He⁺ in a spherical cavity with a harmonic potential: local-energy bounds

In atomic units, H = −½∇² − 2/r + 0.125r² acts in the 3D continuum region r < 3, with ψ = 0 at r = 3. Bound E, the second level with ℓ = 2, from both sides. Levels are counted within that sector.

Bounds, including intermediate ones, are rounded outwards (lower ones down, upper ones up). Gaps and shortfalls come from the printed numbers.

The term 0.125r² is at least 0. Removing the wall at r = 3 lowers every level, to the Coulomb level n = 2 + 2 = 4, so E ≥ −2²/(2·4²) = −0.1250. A share 0.22 of the kinetic energy holds −2/r above its level n = 3, −(2/9)/0.22. The other 0.78 sees the empty cavity, whose second level exceeds 4.595, so E ≥ 0.78·4.595 − (2/9)/0.22 ≥ 2.573. The tangent 2/r ≤ (9/8)/r² + 8/9 turns the empty cavity's Bessel order 5/2 into 2. That function's second positive zero exceeds 8.417, so E ≥ 8.417²/18 − 8/9 ≥ 3.046.

Put r = 3x and write the radial function as r² f(x). On 0 < x < 1,
  Hf = [−4x f″ − 24f′ − (48 − 81x³)f]/(72x).
The boundary condition is f(1) = 0. Any such f with one simple node and a bounded local energy e = Hf/f is the second eigenfunction of H − e, with eigenvalue 0, so E lies between the extremes of e. The node is put at x = 3/5. For e to stay finite, f needs f′(0) = −2f(0) (the cusp), f″(1) = −6f′(1) and f″(3/5) = −10f′(3/5).

The simplest choice is f = 2565 − 5130x − 9054x² + 31004x³ − 27335x⁴ + 7950x⁵ = (1 − x)(3 − 5x)(855 + 570x − 2923x² + 1590x³). Then e = (83696 − 59232x − 2355x² + 15390x³ − 78921x⁴ + 42930x⁵)/(20520 + 13680x − 70152x² + 38160x³), which is least at x = 1 and greatest at x = 0, so 377/552 ≤ E ≤ 4.08.

Degree 7 allows:
  f = (1 − x)(3 − 5x)(99 + 66x − 289x² − 12x³ + 258x⁴ − 110x⁵) = 297 − 594x − 900x² + 2606x³ − 575x⁴ − 2454x⁵ + 2170x⁶ − 550x⁷,
  f′ = −594 − 1800x + 7818x² − 2300x³ − 12270x⁴ + 13020x⁵ − 3850x⁶,
  f″ = −1800 + 15636x − 6900x² − 49080x³ + 65100x⁴ − 23100x⁵,
  72x·Hf = 78912x − 206976x² − 18231x³ + 470286x⁴ − 527988x⁵ + 291726x⁶ − 20175x⁷ − 198774x⁸ + 175770x⁹ − 44550x¹⁰,
  e = (8768 + 384x − 15615x² + 9974x³ − 6043x⁴ − 324x⁵ + 6966x⁶ − 2970x⁷)/(2376 + 1584x − 6936x² − 288x³ + 6192x⁴ − 2640x⁵).
Expand both polynomials in x^j(1 − x)^(7 − j):
j | numerator | denominator | ratio
0 | 8768 | 2376 | 3.690
1 | 61760 | 18216 | 3.390
2 | 170817 | 52464 | 3.256
3 | 244539 | 71952 | 3.399
4 | 192263 | 50520 | 3.806
5 | 75129 | 18504 | 4.060
6 | 13690 | 3600 | 3.803
7 | 1140 | 288 | 3.958
The denominators are positive, so f has no other zero and e is a weighted mean of the ratios. Rows 2 and 5, rounded outwards, prove 3.255 ≤ E ≤ 4.061. Subdivision sharpens that to 3.402 ≤ E ≤ 3.959, with e least near x = 0.28.

The next level in the sector is Δ ≈ 3.64 higher. Polynomials that share a numerical solution's node, near x = 0.5871, are fitted to flatten e about its energy. Checked exactly, they give:
degree | lower | upper | gap/Δ | seconds
7 | 3.44 | 3.79 | 0.096 | 0.01
9 | 3.617 | 3.640 | 0.0063 | 0.02
11 | 3.62608 | 3.62704 | 2.6e-4 | 0.03
13 | 3.626498 | 3.626531 | 9.1e-6 | 0.04
16 | 3.626513236 | 3.626513325 | 2.4e-8 | 0.05

At E ≈ 3.6265 the eigenfunction's series begins 1 − 2x − 2.95x² + 6.91x³ + 3.60x⁴ − 10.7x⁵, and f/297 begins 1 − 2x − 3.03x² + 8.77x³ − 1.94x⁴ − 8.26x⁵. The printed f of degree 7 has ⟨r⟩ ≈ 1.692, against 1.705 for the eigenfunction (both uncertified). Its bounds are 0.15 Δ apart, while its mean energy is only 8.4e-4 Δ below E (from unrounded values). With the node held at 3/5, the fit of degree 16 gives only 3.38 ≤ E ≤ 3.94, a gap of 0.15 Δ. The comparison bounds fall short of the best upper bound by 1.0 Δ (free atom), 0.29 Δ (shared kinetic energy) and 0.16 Δ (inverse-square tangent).

Local-energy bounds on the same level as the outer wall moves:
outer wall's r | lower | upper
2.1 | 7.6141 | 7.6142
2.7 | 4.4737 | 4.4738
3 | 3.6265 | 3.6266
3.9 | 2.3564 | 2.3565